Positive kernels for the spin-1 chain with Heisenberg couplings 1/r⁶

Each site n ∈ ℤ has a spin Sₙ of length 1 (ħ = 1), and

H = Σₙ Σᵣ J(r) Sₙ·Sₙ₊ᵣ,

with J(r) = 1/r⁶ for every r ≥ 1. Bound the ground-state energy per site, e, with no cut-off on the range.

Bounds are rounded outwards (lower ones down, upper ones up), and each term of a lower bound, such as the self-energy, is rounded down. Gaps and percentages come from the printed numbers.

For a block of ℓ adjacent spins with total spin T, let Q(ℓ) = T² ≥ 0. Summed over positions, it holds each pair at distance r < ℓ with weight 2(ℓ − r), and each Sₙ² with weight ℓ. Since J = 1, 1/64, 1/729, 1/4096, 1/15625, 1/46656, … is convex, the numbers a(ℓ) = [J(ℓ − 1) − 2J(ℓ) + J(ℓ + 1)]/2 are positive: a(4) ≈ 0.000474, a(5) ≈ 0.0000688, a(6) ≈ 0.0000148, a(7) ≈ 4.12×10⁻⁶, …. Per site, the sum of a(ℓ)Q(ℓ) over ℓ ≥ 4 is ½G(0) Sₙ² + Σᵣ G(r) Sₙ·Sₙ₊ᵣ, where G equals J for r ≥ 3 and continues inwards along a straight line, G(2) = 7463/2985984, G(1) = 1805/497664 and G(0) = 14197/2985984. G is called a positive kernel because this operator is nonnegative.

Taking that operator out of H leaves J − G = 495859/497664 at r = 1 and 39193/2985984 at r = 2, and the self-energy −(14197/5971968) Sₙ² = −14197/2985984. Apart from that constant, this is the sum of the translates of

K = (495859/995328) (S₁·S₂ + S₂·S₃) + (39193/2985984) S₁·S₃,

and so at least K's lowest level per site. The sectors of K begin at −1.009 for total spin 0 (1 multiplet), −1.48143 for 1 (3), −0.485 for 2 (2) and 1.009 for 3 (1). So e ≥ −1.4815 − 0.0048 = −1.4863.

A matrix-product state of bond dimension 24, with blocks of over 49 spins bounded piecewise by Cauchy–Schwarz, gives e ≤ −1.390. It has ⟨Q(4)⟩ = 1.44, ⟨Q(5)⟩ = 1.81, ⟨Q(6)⟩ = 1.54, ⟨Q(7)⟩ = 1.76 and ⟨Q(12)⟩ = 1.64. Its Σ a(ℓ)⟨Q(ℓ)⟩ over 4 ≤ ℓ ≤ 49 is 0.00084, which is 0.9% of the gap from −1.390 down to −1.4863.

Using only blocks with ℓ ≥ 6 gives G(0), …, G(4) ≈ 0.000277, 0.000234, 0.000192, 0.000149, 0.000107, so J − G ≈ 0.9998, 0.0154, 0.0012, 0.0001. Sharing each remaining term unevenly among its copies on five spins gives

K = 0.15 S₁·S₂ + 0.3499 S₂·S₃ + 0.3499 S₃·S₄ + 0.15 S₄·S₅ + 0.0154 S₂·S₄ + 0.0006 S₁·S₄ + 0.0006 S₂·S₅ + 0.0001 S₁·S₅.

The lowest sectors of K begin at −1.344 for total spin 0, −1.4244 for 1, −1.188 for 2 and −0.850 for 3. So e ≥ −1.4244 − 0.0003 (self-energy) − 0.0003 (rounding of the couplings) = −1.425.

Below, couplings that fit in a cluster are bounded by minimizing over density matrices with equal left and right marginals. The longer ones are each set to their least value, −2 J(r), or absorbed in a kernel that equals J at those distances. It is the straight line, or an optimized one that may hold any squares of weighted sums of 25 adjacent spins. A gap is the distance to −1.390 as a fraction of |e| ≈ 1.390.

spins | ΣJ beyond the cluster | bond by bond | gap | straight line | gap | optimized | gap | its time
3 | 0.0017 | −1.488 | 7.1% | −1.4862 | 6.9% | −1.4861 | 6.9% | 0.05 s
4 | 0.00035 | −1.488 | 7.1% | −1.4862 | 6.9% | −1.4861 | 6.9% | 0.06 s
5 | 0.00010 | −1.424 | 2.4% | −1.424 | 2.4% | −1.424 | 2.4% | 0.09 s
6 | 0.000038 | −1.424 | 2.4% | −1.424 | 2.4% | −1.424 | 2.4% | 0.2 s
7 | 0.000017 | −1.406 | 1.2% | −1.406 | 1.2% | −1.406 | 1.2% | 3 s

Altogether −1.406 ≤ e ≤ −1.390. The lower bound comes from the table's optimized entry for seven spins, by a separate certificate that is not printed. On seven spins the treatment of the far bonds hardly matters. The kernels there, and the uncertified means of Sₙ·Sₙ₊ᵣ, are:

r | J | straight-line G | optimized G | mean with the optimized G | in the trial state
0 | – | 0.0000413 | 0.0000460 | – | –
1 | 1.0 | 0.0000366 | 0.0000433 | −1.417 | −1.401
2 | 0.016 | 0.0000319 | 0.0000384 | 0.810 | 0.744
3 | 0.0014 | 0.0000272 | 0.0000327 | −0.711 | −0.564
4 | 0.00024 | 0.0000226 | 0.0000265 | 0.636 | 0.404
5 | 0.000064 | 0.0000179 | 0.0000203 | −0.711 | −0.316
6 | 0.000021 | 0.0000132 | 0.0000142 | 0.810 | 0.242